Ground state of 26 particles with the inverse-cube repulsion 1/r³ on a cone

26 identical classical particles lie on the cone z = 2ρ, ρ ≤ 1 (ρ is the distance from the z axis). Each of the 325 pairs adds v = 1/r³, with r the straight-line distance. Enclose the lowest energy E₀ over all configurations.

Bounds are rounded outwards (lower ones down, upper ones up). Gaps come from the printed bounds, and shares of the gap are rounded so that they add up.

The tangent in r² at r = 1.8 gives v ≥ 0.42866 − 0.079384r² (rounded outwards). All points lie in a ball of squared radius 1.5625, so Σ_pairs r² ≤ 1056.25, and E₀ ≥ 55. A regular 26-gon at ρ = 1 has the distances 0.241, 0.479, 0.709, 0.929, 1.136, 1.326, 1.497, 1.646, 1.771, 1.87, 1.942, 1.985, 2. Unrounded, they give v = 71.38, 9.120, 2.803, 1.245, 0.6819, 0.4287, 0.2981, 0.2243, 0.1801, 0.1529, 0.1366, 0.1278, 0.1250, so E₀ ≤ 2258.

The best of 600 numerical descents (point group C1), with its particles grouped by place on the meridian, and with distances and energies from the unrounded positions:
particles | ρ | z | azimuths φ (°) | nearest r | Σv within
1 | 0 | 0 | – | 0.557 | 0
2 | 0.25 to 0.26 | 0.5 to 0.51 | 166 344 | 0.506 | 7.697
4 | 0.46 to 0.5 | 0.93 to 1 | 21 102 195 277 | 0.58 to 0.6 | 15.438
7 | 0.7 to 0.75 | 1.4 to 1.51 | 17 69 121 170 226 276 327 | 0.58 to 0.63 | 34.364
12 | 1 | 2 | 0 31 61 91 120 150 181 210 241 270 301 330 | 0.51 to 0.52 | 107.532
Pairs between rows add 11.038 (1 with 2), 3.249 (1 with 3), 1.606 (1 with 4), 1.073 (1 with 5), 27.343 (2 with 3), 8.028 (2 with 4), 4.104 (2 with 5), 49.447 (3 with 4), 16.362 (3 with 5), 91.322 (4 with 5). The total, verified and rounded up, gives E₀ ≤ 378.7.

Let K(x, x′) = Σ_m K_m(s, s′) cos m(φ − φ′), s being the place on the meridian. If each K_m is a positive semidefinite form in a few functions of s, then Σ_ij K, with i = j included, is a sum of squares. Subtracting it and sharing the one-body terms among the pairs gives E₀ ≥ 325 min [v − 2K(x, x′) + W(x) + W(x′)] with W = −K(x, x)/25. With functions adapted to the trial configuration above, a semidefinite program picks K at sampled positions, and the minimum is then bounded rigorously on small cells that cover all positions. Its dual, the relaxed optimum, is a pair distribution that no configuration need have. The table gives its (uncertified) particle count and mean z in zones cut midway between the rows above. Gaps are relative to 26a|v′(a)| = 568, with a = 0.516 the median nearest distance.
functions for m = 0, 1, … | relaxed optimum | lower bound | gap | seconds
5 3 1 1 | 1.49 at ≈0, 0.27 at 0.58, 5.67 at 1.08, 0.65 at 1.26, 17.92 at 1.99 | 193 | 33% | 4.9
6 4 3 2 2 1 | 1.49 at ≈0, 1.59 at 0.61, 3.03 at 0.97, 5.34 at 1.34, 14.55 at 2 | 305.8 | 13% | 5.3
9 7 5 4 3 2 2 1 1 | 1 at ≈0, 2.02 at 0.54, 3.76 at 0.97, 6.8 at 1.45, 12.42 at 2 | 363.9 | 2.6% | 6.0
12 10 8 7 6 5 5 4 3 2 1 1 1 | 1 at ≈0, 1.99 at 0.51, 4.46 at 0.98, 7.08 at 1.48, 11.47 at 2 | 375.3 | 0.60% | 18
13 12 11 10 9 7 7 6 5 4 3 3 2 1 1 1 | 1 at ≈0, 1.98 at 0.51, 4.43 at 0.98, 7.05 at 1.48, 11.54 at 2 | 376.2 | 0.44% | 35

A harmonic costs nothing on a thin ring where its own sum vanishes. On the trial's largest row, the unrounded angles give Σ_ij cos m(φ − φ′) = 6×10⁻⁵, 0.0006, 0.002, 0.0009, 0.01, 3×10⁻⁵, 0.01, 0.003, 0.02, 0.01, 0.01, 143.77, 0.01, 0.03 for m = 1 to 14. Of the best kernel's gap of 2.5 (with shares from unrounded values), 32% is the trial's Σ_ij K, led by m = 0 (12%), m = 7 (4%), m = 4 (3%) and m = 6 (3%). Passing from sampled positions to whole cells loses 36%, and the rest is pairs above the minimum.

The number n of particles with z < 1.75 is 14 in the trial and 14.46 in the best kernel's relaxed optimum. Once n is fixed, pairs with two, one or no particles there can have separate minima. For n = 14 a new kernel gives 91 × 0.9978 + 168 × 1.1852 + 66 × 1.3219 ≥ 377.1. One more kernel is made for n = 0 to 13 together and one for n = 15 to 26 together (84 s in all), and each n takes the best bound from any kernel, the earlier ones included:
n | E, at least
0 to 11 | 404.4
12 | 394.4
13 | 384.4
14 | 377.1
15 | 377.2
16 | 381.2
17 to 26 | 385.3
Bounds above 378.7 rule out all but n = 14 and 15 for a ground state. In all, 377.1 ≤ E₀ ≤ 378.7, a gap of 0.28% against the tangent's 57%.